Band minimum with Rashba spin–orbit coupling, in a rectangular lattice with plane group p2mm

A spin-½ particle in the infinite plane has H = p² + p₁σy − p₂σx + V, where p₁ and p₂ are the components of −i∇ along ∇x and across it (on the side of ∇y), and

V = −0.5 C₁ − 0.6 C₂ − 0.3 C₃
C₁ = cos x
C₂ = cos x cos y
C₃ = cos 2x

The coordinates are the phases bᵢ·r of the cell's reciprocal basis, so ∇² = ∂x² + 2∂y², with energies in units of ħ²b₁²/2m. Reciprocal vectors G = (h, j) have integer entries, and |G|² = h² + 2j². Bound its least energy E₁ over all Bloch vectors.

Bounds are rounded outwards (lower ones down, upper ones up), and squared distances are rounded up. Percentages come from the printed numbers.

Term by term, V ≥ v = −(0.5×1 + 0.6×1 + 0.3×1) = −1.4. First bound E₀, the least energy of p² + V, whose eigenfunction is positive and so fully symmetric.

function | t = p² | mean square
f₁ = 1 | 0 | 1
f₂ = cos x | 1 | 1/2
f₃ = cos y | 2 | 1/2
f₄ = cos x cos y | 3 | 1/4
f₅ = cos 2x | 4 | 1/2
f₆ = cos 2x cos y | 6 | 1/4
f₇ = cos 3x | 9 | 1/2

C₁f₁ = f₂
C₂f₁ = f₄
C₃f₁ = f₅
Vf₁ = −0.5 f₂ − 0.6 f₄ − 0.3 f₅
C₁f₂ = (1/2) f₁ + (1/2) f₅
C₂f₂ = (1/2) f₃ + (1/2) f₆
C₃f₂ = (1/2) f₂ + (1/2) f₇
Vf₂ = −0.25 f₁ − 0.15 f₂ − 0.3 f₃ − 0.25 f₅ − 0.3 f₆ − 0.15 f₇

Orthogonal to f₁ and f₂, p² + V ≥ t + v ≥ 2 − 1.4 = 0.6. So E = −0.217 is a lower bound if the Schur complement of p² + V − E on f₁ and f₂ is nonnegative. Each other function lowers that by at most the product of its couplings over t + v − E, which leaves [[a, b], [b, c]], with
a = 0.217 − 0.09/1.817 − 0.045/2.817 ≥ 0.1514
c = 0.5335 − 0.045/0.817 − 0.03125/2.817 − 0.0225/4.817 − 0.01125/7.817 ≥ 0.4612
|b| = |−0.25 − 0.0375/2.817| ≤ 0.2634
As a > 0 and ac ≥ b², E₀ ≥ −0.217. From above, f₁ + u f₂ has energy (−0.5 u + 0.425 u²)/(1 + 0.5 u²), and u = 0.51 gives E₀ ≤ −0.127. More functions give −0.1884 ≤ E₀ ≤ −0.1883.

Without V the least energy is min [p² − |p|] = −0.25, so E₁ ≥ −1.650. Multiplying the minimizing spinor plane wave by that eigenfunction gives E₁ ≤ E₀ − 0.25 ≤ −0.438. Completing squares, H = (p₁ + 0.5σy)² + (p₂ − 0.5σx)² − 0.5 + V. A gauge field, even a matrix one, can't bring the kinetic energy below that of the spinor's modulus, so this diamagnetic inequality gives E₁ ≥ E₀ − 0.5 ≥ −0.689. Or give a share s of p² to the spin terms and the rest to V, and add the two parts' least energies. These rows include the best of s = 0.1, 0.2, …, 0.9:

s | spin part ≥ | lattice part ≥ | E₁ ≥
0.4 | −0.625 | −0.312 | −0.937
0.6 | −0.417 | −0.435 | −0.852
0.8 | −0.313 | −0.661 | −0.974

V's symmetries, with the spin turned to match, and time reversal leave 1/4 of the zone, a quadrilateral with corners Γ = (0, 0), X = (1/2, 0), Y = (0, 1/2) and S = (1/2, 1/2). Keep 86 spinor waves, and use H ≥ p² − |p| − 1.4 on the rest, with |p| ≥ |G| − max |k|, in a Schur complement at energy 0.8, to get a lower matrix. Cut the domain into cells, and let μ be the lower matrix's least eigenvalue at k, which is at most the lowest band there. For any point c, μ − |k − c|² is concave in k, so its least value at the corners bounds the whole cell. With rounded entries, eight triangles give E₁ ≥ −0.565:

corners | μ there | c | squared distance to c | least difference
Γ, (0, 1/4), (1/4, 1/4) | −0.395, −0.527, −0.540 | (0.15, 0.25) | 0.148, 0.023, 0.010 | −0.550
Γ, X, (1/4, 1/4) | −0.395, −0.457, −0.540 | (0.31, 0.18) | 0.161, 0.101, 0.014 | −0.558
(0, 1/4), Y, (1/4, 1/4) | −0.527, −0.481, −0.540 | (0.15, 0.33) | 0.036, 0.081, 0.023 | −0.563
(1/4, 1/4), Y, (1/4, 1/2) | −0.540, −0.481, −0.481 | (0.16, 0.34) | 0.025, 0.077, 0.060 | −0.565
(1/4, 1/4), (1/4, 1/2), S | −0.540, −0.481, −0.480 | (0.34, 0.34) | 0.025, 0.060, 0.077 | −0.565
(1/4, 1/4), X, (1/2, 1/4) | −0.540, −0.457, −0.551 | (0.4, 0.22) | 0.025, 0.107, 0.012 | −0.565
(1/4, 1/4), (1/2, 1/4), (3/8, 3/8) | −0.540, −0.551, −0.537 | (0.4, 0.26) | 0.023, 0.011, 0.028 | −0.565
(3/8, 3/8), (1/2, 1/4), S | −0.537, −0.551, −0.480 | (0.48, 0.3) | 0.023, 0.006, 0.081 | −0.561

Ritz's value at about (0.500, 0.279), found by the bisection below, gives E₁ ≤ −0.551788. The slack is the distance to the best upper bound, as a share of E₀ − E₁ ≈ 0.363. Now bisect the worst cell repeatedly, each half keeping its parent's bound if that is better. Here the corner values and distances aren't rounded.

method | E₁ ≥ | slack | time
diamagnetic | −0.689 | 38% | –
sharing, s = 0.6 | −0.852 | 83% | –
two triangles | −0.629 | 21% | 12 ms
eight triangles | −0.563 | 3.1% | 75 ms
30 triangles | −0.55195 | 0.045% | 0.3 s
120 triangles | −0.551795 | 0.0019% | 1.2 s

So −0.551795 ≤ E₁ ≤ −0.551788. At Γ the band is at least −0.395, so the minimum isn't there. The spin terms gain between 1.45 and 1.46 times what they do without V. At other couplings:

spin–orbit terms times | E₀ − E₁ | without V | a near-best k
0.5 | [0.089, 0.090] | 0.063 | (0, 0.17)
1 | [0.363, 0.364] | 0.250 | (0.50, 0.28)
1.5 | [0.757, 0.758] | 0.563 | (0.50, 0.44)